A Landau-level droplet of six spin-polarized fermions at L = 44 with Gaussian repulsion: bounds from smaller clusters

Six spin-polarized fermions in the plane are restricted to one Landau level, with orbitals of angular momentum 0, 1, 2, … and total angular momentum L = 44, which leaves 1,057 states. A pair of relative angular momentum m (odd) has the energy V_m = (3/4)^m, as for a Gaussian potential in the lowest level. Bound the least interaction energy E.

Bounds are rounded outwards (lower ones down, upper ones up), the certificate's constant down, and the first term of each S(x) up. Gaps come from the printed numbers.

The energy is Σ V_m n_m, where n_m ≥ 0 is the mean number of pairs with that m, so conditions on the n_m bound it from below. The m of the 15 pairs sum to 6/2 times the part of L that isn't in the centre of mass, so Σ m n_m ≤ 6·44/2 = 132, a mean m ≤ 44/5. The optimum, on the convex hull of V_m, is n₇ = 1.5 and n₉ = 13.5, with V₇ ≈ 0.1335 and V₉ ≈ 0.07508, so E ≥ 1.5·0.1335 + 13.5·0.07508 → 1.21.

The guiding-centre structure factor at wave number √x is a mean square. Averaged over directions, that says S(x) = 3 exp(x/2) + Σ n_m L_m(x) ≥ 0, with Laguerre's L_m. With the first term rounded up, that optimum has S(0.4) ≈ 3.67 + 1.5·(−0.458) + 13.5·(−0.492) ≈ −3.7. Imposing it at 19 points up to x = 5 gives 2.42, at n₅ ≈ 10.02, n₇ ≈ 0.0560, n₁₅ ≈ 1.09 and n₁₇ ≈ 3.84 (rounded afterwards). The rounded certificate is V_m ≥ 0.4682 − 0.0252 m + 0.339 L_m(0.4) + 0.00611 L_m(0.5) for m = 1, 3, …, 43, so E ≥ 15·0.4682 − 0.0252·132 − 0.339·3.67 − 0.00611·3.86 ≥ 2.42.

Clusters give another bound. Let e_k(M) be the least energy of k particles with angular momentum M. Any k of the six have the same energy per pair as the whole, and a mean internal M ≤ 44(k − 1)/5, so the lower convex hull of e_k over all M ≤ 44 bounds that energy. Only M near the mean are listed, but the hull also takes in the others, bounded by diagonalization or by the hull for k − 1.
k = 3, mean M ≤ 88/5: for M = 13 to 22, e₃ ≥ 0.6023, 0.578, 0.4027, 0.4027, 0.4027, 0.2693, 0.2693, 0.2693, 0.1799, 0.1799. The hull rests on M = 15 and 18, so E ≥ (15/3)·[(2/15)·0.4027 + (13/15)·0.2693] ≥ 1.43.
k = 4, mean M ≤ 132/5: for M = 22 to 31, e₄ ≥ 1.0632, 1.0632, 1.028, 0.9738, 0.7973, 0.7973, 0.7803, 0.7534, 0.6, 0.6. The hull rests on M = 26 and 30, so E ≥ (15/6)·[(9/10)·0.7973 + (1/10)·0.6] ≥ 1.94.
k = 5, mean M ≤ 176/5: for M = 31 to 40, e₅ ≥ 2.0053, 1.9509, 1.8495, 1.7487, 1.6081, 1.6081, 1.5649, 1.4693, 1.4438, 1.2983. The hull rests on M = 35 and 40, so E ≥ (15/10)·[(24/25)·1.6081 + (1/25)·1.2983] ≥ 2.39.

From above, the best single configuration, in the orbitals 4, 6, 7, 8, 9, 10, has n₁, n₃, …, n₁₅ ≈ 2.35, 1.75, 1.51, 1.54, 1.54, 1.73, 1.85, 1.46 and, from all its unrounded n_m, E ≤ 3.33. Diagonalization gives 0.57, 2.87, 3.18, 1.70, 1.22, 1.18, 1.12, 1.00 and E ≤ 2.82.
bound | largest matrix | E ≥ | gap/2.82 | time
pairs | 1 | 1.21 | 57% | –
pairs and S(x) | 1 | 2.42 | 14% | 10 ms
k = 3 | 40 | 1.43 | 49% | 10 ms
k = 4 | 378 | 1.94 | 31% | 0.1 s
k = 5 | 1014 | 2.39 | 15% | 0.9 s

For L = 41 to 46, the best of these methods, rerun at each L, put E in [2.69, 3.04], [2.60, 2.98], [2.51, 2.89], [2.42, 2.82], [2.35, 2.61], [2.27, 2.61].